Lower bounds from spin-reflection positivity for a C₁₂H₈ hydrocarbon with two squares and one hexagon in the Hubbard model

The molecule is C₁₂H₈, with the SMILES C=C1C(=C)C2=C1C=CC1=CC=C12. Its 12 carbons, numbered in that order, have one π orbital each, and the 14 bonds are 1–2–3–4, 5–6–…–12, 2–6, 3–5, 5–12 and 9–12. The Hamiltonian is H = −t Σ hᵢⱼ + U Σ nᵢ↑nᵢ↓, where hᵢⱼ = Σσ (c†ᵢσ cⱼσ + h.c.) hops along a bond. Here t = 1 and U = 6, so energies are in units of t.

E(M) is the lowest energy of this finite lattice model with 12 π electrons and Sᶻ = M, that is, with total spin at least M. We certify these energies and the spin gap.

Bounds are rounded outwards (lower ones down, upper ones up), unless marked ≈. Differences and percentages come from the printed numbers, and errors marked < are rounded up.

Atoms 1, 3, 6, 8, 10 and 12 form one sublattice, against six in the other, and we start from half the difference, M = 0. Exchange particles and holes for the down spins, with a sign on one sublattice. A state becomes a 924×924 matrix W, indexed by the occupations a of six up electrons and b of six down holes. H acts as L(W) = TW + WT + D∘W, where T is the spinless hopping, ∘ multiplies entries, and D(a, b) = 36 − 6a·b. The cross term is minus a Gram matrix.

Replacing a Hermitian W by |W| can't raise that term and changes no other, so some lowest state has W₀ ⪰ 0 (Lieb). If W ≻ 0 and L(W) ⪰ eW, then E(0) tr(W₀W) = tr(W₀L(W)) ≥ e tr(W₀W). This matrix form of Barta's bound needs only 924×924 factorizations for 853,776 amplitudes. The Hückel levels are ±2.578, ±2.048, ±1.366, ±0.842, ±0.733 and ±0.225. W = 1 has L(W) = 2T, so the lowest six give e ≈ 2×(−7.792) = −15.584. The best determinant found gives −4.40788 and a converged Lanczos vector −5.49864. Errors below are measured from the latter, as shares of the correlation energy between the two, 1.09076.

The matrix exp(−βT) is a projected spin-density-wave state, and multiplying its entries by exp(−gD), a Gutzwiller factor, keeps it positive. With tr W² = 1 and δ = 10⁻⁷ added to the diagonal, the largest e and the Rayleigh quotient bracket E(0) (a dash is below −100):

β | g = 0 | g = 0.05 | g = 0.1 | g = 0.2 | g = 0.3
0.15 | [−10.0, −3.4] | [−11.2, −2.7] | [−12.2, −2.1] | [−13.6, −1.2] | [−14.5, −0.7]
0.3 | [−8.7, −4.65] | [−8.1, −4.3] | [−9.6, −3.6] | [−11.9, −2.3] | [−13.4, −1.3]
0.4 | [−24, −4.62] | [−6.9, −4.76] | [−8.2, −4.3] | [−10.9, −2.9] | [−12.8, −1.7]
0.7 | [–, −3.0] | [−24, −4.64] | [−7.1, −5.08] | [−8.8, −4.1] | [−11.3, −2.6]
1.5 | [–, 0.3] | [−56, −2.7] | [−20, −4.50] | [−9.5, −4.95] | [−10.1, −3.5]
3 | [–, 1.9] | [−76, −1.4] | [−32, −3.6] | [−15.5, −4.82] | [−13.1, −3.7]

The best lower bound here, at β = 0.4 and g = 0.05, errs by 128%, and the best upper bound, at β = 0.7 and g = 0.1, by 38%. Lanczos vectors grown from W = 1 needn't be positive, so δ is tuned for their lower bounds.

steps | least eigenvalue of W | δ | E(0) ≥ | error | E(0) ≤ | error
4 | −0.01 | 0.03 | −8.06 | 235% | −4.719 | 71%
8 | −0.006 | 0.03 | −8.15 | 243% | −5.264 | 22%
12 | −0.006 | 0.1 | −10.31 | 441% | −5.441 | 5.3%
16 | −6×10⁻⁴ | 0.01 | −8.40 | 266% | −5.4896 | 0.83%
24 | −2×10⁻⁵ | 0.001 | −6.66 | 106% | −5.49848 | 0.015%
32 | 2×10⁻⁵ | 3×10⁻⁵ | −5.67 | 16% | −5.49864 | <0.0010%

After 117 Lanczos steps, W's eigenvalues begin 0.450, 0.387, 0.240, 0.215 and 0.195. With δ = 10⁻⁹ it proves −5.49865 ≤ E(0) ≤ −5.49864, in 14 s. Other sectors go the same way.

M | size of W | free electrons | E(M) ≥ | E(M) ≤ | E(M) − E(M − 1)
0 | 924 | −15.584 | −5.4987 | −5.4986 | –
1 | 792 | −15.134 | −5.2491 | −5.2490 | [0.2495, 0.2497]
2 | 495 | −13.668 | −4.8135 | −4.8134 | [0.4355, 0.4357]
3 | 220 | −11.984 | −4.1328 | −4.1327 | [0.6806, 0.6808]
4 | 66 | −9.252 | −3.1863 | −3.1861 | [0.9464, 0.9467]
5 | 12 | −5.156 | −1.7219 | −1.7218 | [1.4642, 1.4645]
6 | 1 | 0.000 | 0.0000 | 0.0000 | [1.7218, 1.7219]

So the ground state is a singlet, and the lowest state of higher spin is 0.2495 to 0.2497 above it, against 0.450 for free electrons.